A donor in a parabolic dot and a magnetic field

The confinement has ω_x = 0.5, ω_y = 0.5 and ω_z = 0.5, and B = 1 lies along z. In effective atomic units and without spin, H = ½(p + A)² + 0.125x² + 0.125y² + 0.125z² − 1/r, with A = (−½y, ½x, 0). Enclose E, the lowest level with L_z = m = 0 and even parity under z → −z, in the 3D continuum.

Bounds, including intermediate ones, are rounded outwards (lower ones down, upper ones up), and each ε up to which W ≥ 0 is proved is rounded down. Gaps and percentages come from the printed numbers.

In this sector H = H₀ − 1/r with H₀ = ½p² + 0.25ρ² + 0.125z², where ρ² = x² + y². Its transverse frequency is 0.7071. Its spectrum in the sector starts at E₀ = 0.7071 + 0.5·0.5 ≈ 0.9571.

Dropping the harmonic terms leaves the Coulomb level n = 1, so E ≥ −1/2. By the diamagnetic inequality, 0.37(p + A)² − 1/r ≥ −0.5/0.74. The rest of H is at least 0.413, so E ≥ −0.263. Giving 0.365p² to the attraction puts its level n = 1 at −0.5/0.73. Then H₀ − 0.365p² starts at 0.9571·√0.27 ≥ 0.497. Together, E ≥ −0.188. From above, the trial function e^(−λr) with nℓ = 1s has ⟨H⟩ = 0.5λ² − λ + 0.625/λ², and λ = 1.4 gives E ≤ −0.101.

To prove E ≥ ε, show that H − ε has no negative eigenvalue. For a share t of the kinetic energy, write H − ε = [t(p² + λ²)/2 − 1/r] + W. The bracket is diagonal in the Sturmians, which are Coulomb functions with the common exponent λ and ⟨1/r⟩ = 1. Its entries are tλn − 1, with n = radial nodes + ℓ + 1, so only the first few are negative. If W ≥ 0, then W ≥ WP(PWP)⁻¹PW for any projector P (Aronszajn), and with P on a few Sturmians that leaves a finite matrix. For one function φ, with w = ⟨s, Wφ⟩ on each Sturmian s, the determinant changes sign, so that one negative eigenvalue is lifted, if ⟨φ, Wφ⟩ + Σw²/(tλn − 1) < 0. Sturmians left out of a table have w = 0.

Take t = 0.5053, λ = 1.8 and ε = −0.146. Then H₀ − 0.25265p² starts at 0.95711·√0.4947 ≥ 0.67318. That is at least ε + tλ²/2 = 0.672586, so W ≥ 0. For the single Sturmian φ with nℓ = 1s,
  Wφ = [0.89046/r − 1.474 + 0.25ρ² + 0.125z²]φ.
The table has each operator's element between s and φ at λ = 1. By scaling, w is their sum with the weights −1.474/1.8 ≈ −0.81889, 0.25/1.8³ ≈ 0.042867 and 0.125/1.8³ ≈ 0.021433, plus 0.89046 for s = φ.
s (nℓ) | overlap | ρ² | z² | w | tλn − 1 | w²/(tλn − 1)
1s | 1 | 2 | 1 | 0.17874 | −0.09046 | −0.35317
2s | −√2/2 | −3√2 | −3√2/2 | 0.35171 | 0.81908 | 0.15102
3s | 0 | 2√3 | √3 | 0.18562 | 1.72862 | 0.019932
3d | 0 | −√6 | √6 | −0.052502 | 1.72862 | 0.00159
4s | 0 | −1 | −1/2 | −0.053584 | 2.63816 | 0.00109
4d | 0 | 1 | −1 | 0.021434 | 2.63816 | 1.74e-4
The last column and ⟨φ, Wφ⟩ = 0.17874 add up to −6.2e-4 < 0. That lifts the bracket's only negative entry, so E ≥ −0.146.

Now P takes all Sturmians with n ≤ N. The upper bound is Rayleigh–Ritz's in the same shells, with its own λ, and both are checked in interval arithmetic.
N | functions | λ | t | lower | upper | gap/binding | seconds, given λ
1 | 1 | 1.7 | 0.5462 | −0.1448 | −0.101 | 0.040 | 0.02
2 | 2 | 2.3 | 0.3468 | −0.1442 | −0.1340 | 0.0093 | 0.02
3 | 4 | 1.8 | 0.5042 | −0.14288 | −0.1407 | 0.0020 | 0.02
5 | 9 | 2 | 0.432 | −0.142781 | −0.142696 | 7.7e-5 | 0.02
7 | 16 | 2.5 | 0.3016 | −0.1427674 | −0.1427584 | 8.2e-6 | 0.03
10 | 30 | 2.5 | 0.3016 | −0.14276148 | −0.14276135 | 1.2e-7 | 0.04
With E₀ ≈ 0.957106781, the binding energy obeys 1.09986813 ≤ E₀ − E ≤ 1.09986827, and relative gaps use its lower end. The earlier lower bounds fall short of the best upper one by 32% (free atom), 11% (diamagnetic inequality), 4.1% (shared kinetic energy) and 0.29% (one-function projection).

Perturbation theory from −1/2 adds 0.625 at first order, and −1075/768 (ℓ = 0) and −5/96 (ℓ = 2) at second order. Its total, −1.33, is below the best lower bound by 108% of the binding energy.

At N = 5 and λ = 2, a small t leaves more Sturmians with tλn < 1, and a large t makes W ≥ 0 fail sooner:
t | 1/(tλ) | W ≥ 0 is proved up to ε = | lower
0.04 | 12.5 | 0.857 | none found
0.1 | 5.00 | 0.707 | −0.158
0.2 | 2.50 | 0.456 | −0.1445
0.432 | 1.16 | −0.1427 | −0.142781
0.71 | 0.704 | −0.905 | −0.905

The best Ritz function's moments (uncertified), with the first trial's in brackets, are ⟨1/r⟩ ≈ 1.36 (1.40), ⟨ρ²⟩ ≈ 0.832 (1.02) and ⟨z²⟩ ≈ 0.480 (0.510). The weights of ℓ = 0, 2 and 4 are 0.9985, 0.0014 and 3.9e-6.

Other levels, bounded the same way:
sector | level | lower | upper | level − E ≥ | ≤
m = 0, odd in z | 1 | 0.8479 | 0.8480 | 0.9906 | 0.9908
m = −1, even in z | 1 | 0.5142 | 0.5143 | 0.6569 | 0.6571
m = −1, odd in z | 1 | 1.1795 | 1.1797 | 1.3222 | 1.3225

The sector's lowest level of H + gρ² is concave in g, and its slope is the mean ⟨ρ²⟩. So the chords between lower bounds at ±g and E ≤ −0.14276135 enclose that mean.
g | lower at g | lower at −g | mean ≥ | ≤
0.07 | −0.08683872 | −0.20382104 | 0.798 | 0.873
0.007 | −0.13696408 | −0.14860953 | 0.8281 | 0.8355
0.0008 | −0.14209638 | −0.14342724 | 0.8312 | 0.8324
The magnetic moment is −dE/dB = −0.25⟨ρ²⟩, so it lies between −0.20810 and −0.20780.